Ground-state bootstrap of a star of double wells

On the whole of ℝ⁴, with ħ = 1, H = ½(p_x² + p_y² + p_z² + p_w²) + V and
  V = −0.5(x² + y² + z² + w²) + 0.5(x⁴ + y⁴ + z⁴ + w⁴) + xz + 0.5(xw + xy).
Bound the ground energy E₀ on both sides.

Bounds, including derived ones, are rounded outwards (lower ones down, upper ones up). Widths, growth factors and percentages come from the printed numbers.

Expanded, V = 0.5x⁴ + 0.5y⁴ + 0.5z⁴ + 0.5w⁴ − 0.5x² + 0.5xy + xz + 0.5xw − 0.5y² − 0.5z² − 0.5w². The ground state is invariant under (x, y, z, w) → (−x, −y, −z, −w) and (y, w) → (w, y). The partial derivatives of V are
  V_x = 2x³ − x + 0.5y + z + 0.5w
  V_y = 2y³ + 0.5x − y
  V_z = 2z³ + x − z
  V_w = 2w³ + 0.5x − w
Stationarity, ⟨[H, O]⟩ = 0, gives
  O = xp_x: ⟨p_x²⟩ = 2⟨x⁴⟩ − ⟨x²⟩ + 0.5⟨xy⟩ + ⟨xz⟩ + 0.5⟨xw⟩
  O = yp_y: ⟨p_y²⟩ = 2⟨y⁴⟩ + 0.5⟨xy⟩ − ⟨y²⟩
  O = zp_z: ⟨p_z²⟩ = 2⟨z⁴⟩ + ⟨xz⟩ − ⟨z²⟩
  O = xp_y − yp_x: −2⟨x³y⟩ + 2⟨xy³⟩ + 0.5⟨x²⟩ − 0.5⟨y²⟩ − ⟨yz⟩ − 0.5⟨yw⟩ = 0
  O = xp_z − zp_x: −2⟨x³z⟩ + 2⟨xz³⟩ + ⟨x²⟩ − 0.5⟨yz⟩ − ⟨z²⟩ − 0.5⟨zw⟩ = 0
  O = xp_w − wp_x: −2⟨x³w⟩ + 2⟨xw³⟩ + 0.5⟨x²⟩ − 0.5⟨yw⟩ − ⟨zw⟩ − 0.5⟨w²⟩ = 0
So E₀ = ⟨ε⟩, with ε = 1.5x⁴ + 1.5y⁴ + 1.5z⁴ + 1.5w⁴ − x² + xy + 2xz + xw − y² − z² − w².

Every state has ⟨O†O⟩ ≥ 0, and the ground state also has ⟨O†[H, O]⟩ ≥ 0, as O cannot lower its energy. For O = ∂_x + W, with a polynomial W, these are ⟨P⟩ ≥ 0 and ⟨N⟩ ≥ 0, where
  P = xV_x + W² − W_x, N = ½V_xx − 2WV_x + 0.5|∇W|², and likewise in the other variables.

From below:
  O = ∂_x + x + 0.3y + 0.5z + 0.3w: P₁ = 2x⁴ + 1.1xy + 2xz + 1.1xw + 0.09y² + 0.3yz + 0.18yw + 0.25z² + 0.3zw + 0.09w² − 1
  O = ∂_y + 0.3x + 0.8y − 0.1z − 0.1w: P₂ = 2y⁴ + 0.09x² + 0.98xy − 0.06xz − 0.06xw − 0.36y² − 0.16yz − 0.16yw + 0.01z² + 0.02zw + 0.01w² − 0.8
  O = ∂_z + 0.5x − 0.1y + 0.9z − 0.1w: P₃ = 2z⁴ + 0.25x² − 0.1xy + 1.9xz − 0.1xw + 0.01y² − 0.18yz + 0.02yw − 0.19z² − 0.18zw + 0.01w² − 0.9
  O = ∂_w + 0.3x − 0.1y − 0.1z + 0.8w: P₄ = 2w⁴ + 0.09x² − 0.06xy − 0.06xz + 0.98xw + 0.01y² + 0.02yz − 0.16yw + 0.01z² − 0.16zw − 0.36w² − 0.8
  ε − 0.5P₁ − 0.5P₂ − 0.5P₃ − 0.5P₄ = 0.5x⁴ + 0.5y⁴ + 0.5z⁴ + 0.5w⁴ − 1.215x² + 0.04xy + 0.11xz + 0.04xw − 0.875y² + 0.01yz + 0.06yw − 1.04z² + 0.01zw − 0.875w² + 1.75
This is −0.5 plus a sum of squares, whose exact Gram matrix has size 11.
Hence E₀ ≥ −0.5.

From above:
  O = ∂_x + 2x + 0.1y + 0.2z + 0.1w: N₅ = −8x⁴ − 0.4x³y − 0.8x³z − 0.4x³w + 7x² − 1.8xy − 3.6xz − 1.8xw − 0.1y² − 0.4yz − 0.2yw − 0.4z² − 0.4zw − 0.1w² + 1.53
  O = ∂_y + 0.1x + 2.1y: N₆ = −0.4xy³ − 8.4y⁴ − 0.1x² − 1.9xy + 7.2y² + 1.71
  O = ∂_z + 0.2x + 2.1z: N₇ = −0.8xz³ − 8.4z⁴ − 0.4x² − 3.8xz + 7.2z² + 1.725
  O = ∂_w + 0.1x + 2.1w: N₈ = −0.4xw³ − 8.4w⁴ − 0.1x² − 1.9xw + 7.2w² + 1.71
  −ε − 0.22N₅ − 0.21N₆ − 0.21N₇ − 0.21N₈ = 0.26x⁴ + 0.088x³y + 0.176x³z + 0.088x³w + 0.084xy³ + 0.168xz³ + 0.084xw³ + 0.264y⁴ + 0.264z⁴ + 0.264w⁴ − 0.414x² − 0.205xy − 0.41xz − 0.205xw − 0.49y² + 0.088yz + 0.044yw − 0.424z² + 0.088zw − 0.49w² − 1.41705
This is −2.4 plus a sum of squares, whose exact Gram matrix has size 11.
Hence E₀ ≤ 2.4.

Give weight 1 to x, y, z and w and weight 2 to each momentum. Both conditions, for all O up to a total weight, and stationarity, for products of two such O, form a semidefinite program in the moments. Its least and greatest ⟨H⟩ bound E₀, and its duals are checked exactly. The width between the bounds is relative to the zero-point energy, E₀ − min V ≈ 3.28.

constraints | free moments | lower | upper | width | seconds
⟨V⟩ with position moments only | 29 | −2.1281 | none | — | 0.05
weight 2, without ⟨O†[H, O]⟩ ≥ 0 | 26 | −0.40 | none | — | 0.07
weight 2 (19 operators) | 26 | −0.40 | 2.32 | 0.83 | 0.1
weight 3 (55 operators) | 88 | 1.109 | 1.46 | 0.11 | 1
weight 4 (140 operators) | 228 | 1.14696 | 1.195 | 0.015 | 21

Trial states give E₀ ≤ 1.32 (Hartree product) and E₀ ≤ 1.14755 (15 oscillator states a variable). The bootstrap's upper bound passes the first at weight 4.

With constraints left out at weight 3, each bound's distance from the opposite end of the best interval, [1.14696, 1.14755], grows by the factor in brackets:

restriction | lower | upper
no O above weight 2 mixes variables | 1.079 (×1.8) | 1.48 (×1.1)
⟨O†O⟩ only without momenta | −1.27 (×63) | 2.20 (×3.4)
⟨O†[H, O]⟩ ≥ 0 only to weight 2, stationarity kept | −0.40 (×40) | 2.32 (×3.7)
⟨O†O⟩ only to weight 2 | −0.40 (×40) | 2.32 (×3.7)
no O of weight 3 acts on z | 0.73 (×11) | 1.54 (×1.3)

The same constraints bound other means. The further columns are uncertified.

mean of | certified at weight 3 | a loose optimum at weight 2, without ⟨O†[H, O]⟩ ≥ 0 | Hartree product state
x² | [0.46, 0.85] | 1.272 | 0.47
y² | [0.42, 0.57] | 0.90 | 0.45
z² | [0.45, 0.72] | 1.10 | 0.46
xy | [−0.34, −0.05] | −0.61 | −0.010
zw | [−0.02, 0.26] | 0.47 | 0.0084
yw | [−0.04, 0.18] | 0.34 | 0.0042
x⁴ | [0.65, 1.32] | 1.618 | 0.55
p_x² | [0.60, 0.97] | 0.52 | 0.60

The loose optimum has ⟨x⁴⟩/⟨x²⟩² = 1.00, as if |x| took a single value, while the true ratio is in [0.8, 6.3]. The variance of z is at least 0.45, so the dipole sum rule makes its polarizability at least 4 × 0.45² ≥ 0.810. A Gaussian with variances 0.41, 0.41, 0.41 and 0.41 gives E₀ ≤ 1.409, above the best upper bound by 8.0% of the zero-point energy.